Second-order bounds on the dipole moment μ_z of propynal

Propynal, C₃H₂O, has the SMILES C#CC=O, whose order numbers its heavy atoms. It is held planar, with these (y, z) in Å: C1 (0.40, −1.49), C2 (0.11, −0.32), C3 (−0.29, 1.08), O4 (0.49, 2.01), H on C1 (0.68, −2.52), H on C3 (−1.39, 1.24). Ĥ is the Coulomb Hamiltonian of 8 electrons (20 more are frozen) in 8 orbitals: 1a″² 11a′² 12a′² 2a″² of Hartree–Fock (RHF) in cc-pVDZ, and the span of their 4 most occupied MP2 natural virtuals. Its rounded integrals define a finite-basis problem, not the continuum one. Energies are in Eh, with totals counted from E(RHF) = −189.555 Eh. The Fock levels are 1a″ −0.557 (50% on O4), 11a′ −0.460 (74% on O4), 12a′ −0.429 (51% on C1), 2a″ −0.422, 3a″ 0.184 (34% on C1), 13a′ 0.301 (50% on C2), 4a″ 0.425 (35% on C2) and 14a′ 0.934. Percentages are uncertified weights of orbitals on atoms and, below, of vectors in excitations i → a of the RHF determinant (only the largest are listed).

ψ is the lowest of 900 ¹A′ states (in Cs), and A is the dipole moment μ_z, Σqz over all charges q, about the centre of nuclear charge (in D). Operators are projected on these states. Enclose ⟨A⟩ in ψ with a width quadratic in the error of the trial states φ: configuration interaction truncated by excitation rank. A sharp floor under the second level may be used. Bounds are rounded outwards. Widths are taken from the printed bounds; other table entries, intermediate steps and diagnostics use unrounded values.

As exceptions, shares of the width and ratios quoted in the text come from the printed numbers. The bound s on the sine of φ's angle to ψ is rounded up.

The one-electron matrix of A has the rounded eigenvalues −7.81, −7.19, −4.66, −3.81, 2.93, 3.21, 8.96, 8.97, and the frozen electrons add −1.17. Filling the unrounded ones from either end with 4 pairs gives A₋ = −48.1 ≤ A ≤ A₊ = 47. The second ¹A′ level (56% 2a″ → 3a″), rounded down, is β = 0.226. A verified Cholesky factorization of Ĥ − β plus a rank-one term proves that only ψ lies below it (this step needs the whole matrix, and is not timed below). Let E and a be the means in φ, r = (Ĥ − E)φ, σ = ‖r‖ and f = (A − a)φ. By Temple and Eckart, the sine of φ's angle to ψ is at most s = σ/√(σ² + (β − E)²).

For x ⊥ φ, subtracting [Ĥ, |x⟩⟨φ| − |φ⟩⟨x|] from A leaves ⟨A⟩ unchanged since ψ is an eigenstate (the hypervirial theorem). In φ, the mean becomes a′ = a − 2⟨r, x⟩ and the spread ρ = ‖f − Kx‖, where K is Ĥ − E projected off φ. Splitting ψ along and across φ then puts ⟨A⟩ between a′ ∓ 2sρ + s²(A∓ − a′ ∓ 2σ‖x‖), and solving Kx ≈ f removes the term linear in s.

CISDTQ5 has E = −0.1200 and σ = 0.02529, so s = 0.02529/√(0.02529² + 0.3460²) ≈ 0.0729. It has a = −2.488, ‖f‖ = 5.664 and ⟨r, f⟩ = 7.51×10⁻⁵. On f, K has mean 0.62769 and root mean square 0.66340, so the best multiple is x = (0.62769/0.66340²) f = 1.43 f, with ρ = 5.664×√(1 − (0.62769/0.66340)²) ≈ 1.83. With x minimizing ρ among m vectors f, Kf, …:
m | ms | ρ | ‖x‖ | a′ | 2sρ | lower | upper
0 | – | 5.66 | 0 | −2.488 | 0.826 | −3.6 | −1.3
1 | 2 | 1.83 | 8.08 | −2.489 | 0.267 | −3.1 | −1.9
2 | 4 | 0.943 | 9.38 | −2.485 | 0.137 | −2.87 | −2.08
4 | 7 | 0.340 | 9.97 | −2.488 | 0.0496 | −2.79 | −2.17
8 | 10 | 0.0570 | 10.2 | −2.488 | 0.00832 | −2.75 | −2.21
16 | 15 | 0.000554 | 10.2 | −2.487 | 8.07×10⁻⁵ | −2.74 | −2.22

At m = 8 the bounds are −2.488 − 0.00832 − 0.00531×(45.61 + 0.51) and −2.488 + 0.00832 + 0.00531×(49.49 + 0.51). The two terms in ρ are then 3.1% of the width, against 72% at m = 0. The last x is 65% 2a″ → 3a″, 17% 12a′ → 13a′ and 4.1% 1a″ → 3a″, and its largest contributions to a′ − a are 0.00047 (1a″² 12a′² 2a″² → 3a″² 13a′² 4a″²), 0.00021 (1a″² 11a′² 12a′ 2a″ → 3a″² 13a′ 4a″ 14a′²) and 0.00012 (1a″² 11a′² 12a′² → 3a″² 13a′² 14a′²).

Diagonalization gives −2.4873, from which these errors are counted. Each row uses the first m within 15% of its best width, and the last column divides its width by 0.258, the distance from RHF's −2.745 to the uncertified true −2.487 (A₋ or A₊ marks a bound no better than that):
φ | dimension | σ | s | error of a | of the last a′ | width at m = 0 | m used | lower | upper | relative width
RHF | 1 | 0.405 | 0.874 | −0.26 | 0.026 | 95 | 0 | A₋ | A₊ | 370
CISD | 81 | 0.134 | 0.369 | −0.018 | −0.0063 | 23 | 2 | −11 | 6 | 66
CISDT | 289 | 0.131 | 0.360 | −0.033 | −0.0060 | 22 | 2 | −10 | 6 | 62
CISDTQ | 611 | 0.0272 | 0.0783 | −0.00085 | −0.00017 | 2.5 | 8 | −2.78 | −2.17 | 2.4
CISDTQ5 | 819 | 0.0253 | 0.0729 | −0.0011 | −0.00017 | 2.3 | 8 | −2.75 | −2.21 | 2.1
CISDTQ56 | 891 | 0.00285 | 0.00825 | −7.0×10⁻⁶ | −1.5×10⁻⁶ | 0.20 | 16 | −2.4905 | −2.4839 | 0.026

For RHF the commutator gains less than 15%. From CISD to CISDTQ56, s falls 45-fold, the plain width 120-fold and the corrected one 2600-fold. The RHF value, −2.74548, is first excluded by CISDTQ5, and CISDTQ56 proves that correlation in this space raises ⟨A⟩ by 0.2549 to 0.2616 D. ⟨A⟩ is negative, as CISDTQ is the first to prove. Of the uncertified shift, 0.258, changes of occupation (chiefly 1a″ −0.056, 12a′ −0.056, 2a″ −0.068, 3a″ +0.081 and 13a′ +0.057) supply 0.078. The other 0.180 is off-diagonal, A_pq times the density matrix, with its largest terms from 2a″–3a″ (2×3.77×0.0241 ≈ 0.18), 12a′–13a′ (2×3.03×(−0.0136) ≈ −0.082) and 1a″–2a″ (2×4.07×0.00905 ≈ 0.074).

Changing C3–O4 from 1.21 Å (moving its two sides rigidly), with new orbitals, CISDTQ56 gives:
C3–O4 | RHF | range | s | m | ρ | a′ | lower | upper
1.10 Å | −2.14 | [−45.8, 45] | 0.0069 | 16 | 0.00027 | −1.9919 | −1.9940 | −1.9897
1.40 Å | −3.64 | [−51, 51] | 0.011 | 16 | 0.0011 | −3.063 | −3.069 | −3.056
1.60 Å | −4.62 | [−52, 54] | 0.013 | 16 | 0.0020 | −3.509 | −3.517 | −3.499
1.90 Å | −5.11 | [−49, 59] | 0.0059 | 16 | 0.0085 | −5.0212 | −5.0228 | −5.0188

So ⟨A⟩ falls at each step from 1.10 Å to 1.90 Å.